The vorticity at which a superconducting ring nucleates in a non-uniform field

The linearized Ginzburg–Landau operator H = (−i∇ − A)² + 4r² acts on the continuum ring 1/2 < r < 1, with ψ = 0 at r = 1/2 and ∂ψ/∂r = 0 at r = 1. The field is B = −2 + 4r², in the hole too, so A_φ = −r + r³. Which angular factor e^(imφ) has the lowest level E, and what is E?

Bounds are rounded outwards (lower ones down, upper ones up). Gaps come from the printed numbers.

The enclosed flux is Φ = −r² + r⁴ quanta, and sector m has the potential (m − Φ)²/r² + 4r². Since −0.25 ≤ Φ ≤ 0, any m < −1 or m > 0 has a higher potential everywhere than the nearer of those two, and can't be lowest. Put r = 1/2 + ½x and call the radial function f(x). For f > 0 obeying the boundary conditions, a sector's lowest level lies within the range of Hf/f (Barta). When its numerator and denominator are expanded in x^j(1 − x)^(n − j), with n the larger degree, Hf/f is a weighted mean of the ratios of their coefficients. Numerical solutions suggest separating the sectors at 11.

m = 0: Hf = [−(256 + 256x)f″ − 256f′ + (73 + 207x + 181x² + 35x³ − 5x⁴ + 13x⁵ + 7x⁶ + x⁷)f]/(64 + 64x), with f′(1) = 0.
  f = x(58 − 29x − 4x² + 3x³), f′ = 58 − 58x − 12x² + 12x³,
  Hf/f = (40074 + 9889x − 8085x² − 3828x³ − 1408x⁴ + 1302x⁵ + 154x⁶ − 212x⁷ − 18x⁸ + 17x⁹ + 3x¹⁰)/(3712 + 1856x − 2112x² − 64x³ + 192x⁴).
The ratios are 40074/3712 ≈ 10.80, 410629/38976 ≈ 10.54, 1884246/181632 ≈ 10.37, 5096376/495296 ≈ 10.29, 8991632/876032 ≈ 10.26, 10804368/1050816 ≈ 10.28, 8947168/866176 ≈ 10.33, 5038080/484672 ≈ 10.39, 1844736/176256 ≈ 10.47, 396288/37632 ≈ 10.53, 37888/3584 ≈ 10.57, all below 11.

m = −1: Hf = [−(256 + 512x + 256x²)f″ − (256 + 256x)f′ + (233 + 152x + 452x² + 344x³ + 62x⁴ + 8x⁵ + 20x⁶ + 8x⁷ + x⁸)f]/(64 + 128x + 64x²).
  f = x(58 − 29x − 4x² + 3x³), f′ = 58 − 58x − 12x² + 12x³,
  Hf/f = (49354 + 37899x + 8588x² − 5353x³ − 7732x⁴ − 1354x⁵ + 1712x⁶ + 38x⁷ − 230x⁸ − x⁹ + 20x¹⁰ + 3x¹¹)/(3712 + 5568x − 256x² − 2176x³ + 128x⁴ + 192x⁵).
The ratios are 49354/3712 ≈ 13.30, 580793/46400 ≈ 12.52, 3102048/259584 ≈ 11.95, 9920804/858560 ≈ 11.56, 21093312/1866624 ≈ 11.30, 31276368/2802880 ≈ 11.16, 32965632/2967808 ≈ 11.11, 24670656/2217024 ≈ 11.13, 12832256/1145600 ≈ 11.20, 4413184/390144 ≈ 11.31, 902144/78848 ≈ 11.44, 82944/7168 ≈ 11.57, all above 11.

So the ground state has m = 0. Polynomials fitted to flatten Hf/f about the numerical energies, checked exactly, for it and for m = −1, which lies about 0.921 higher:
degree | E ≥ | E ≤ | m = −1 level ≥ | ≤ | E's gap/splitting | seconds
3 | 8.9 | 12.0 | 10.2 | 13.0 | 3.4 | 0.009
4 | 10.28 | 10.75 | 10.8 | 12.6 | 0.51 | 0.02
6 | 10.413 | 10.453 | 11.29 | 11.43 | 0.043 | 0.02
8 | 10.4317 | 10.4329 | 11.3502 | 11.3561 | 0.0013 | 0.03
11 | 10.4322508 | 10.4322594 | 11.353029 | 11.353084 | 9.3e-6 | 0.04

The candidate sectors' lowest levels are about 11.353 (m = −1) and 10.432 (m = 0).

The lowest sector as B is scaled:
factor | m | lower | upper
0.3 | 0 | 10.3831 | 10.3832
0.55 | 0 | 10.3946 | 10.3947
0.85 | 0 | 10.4172 | 10.4173
1 | 0 | 10.4322 | 10.4323
1.1 | 0 | 10.4435 | 10.4436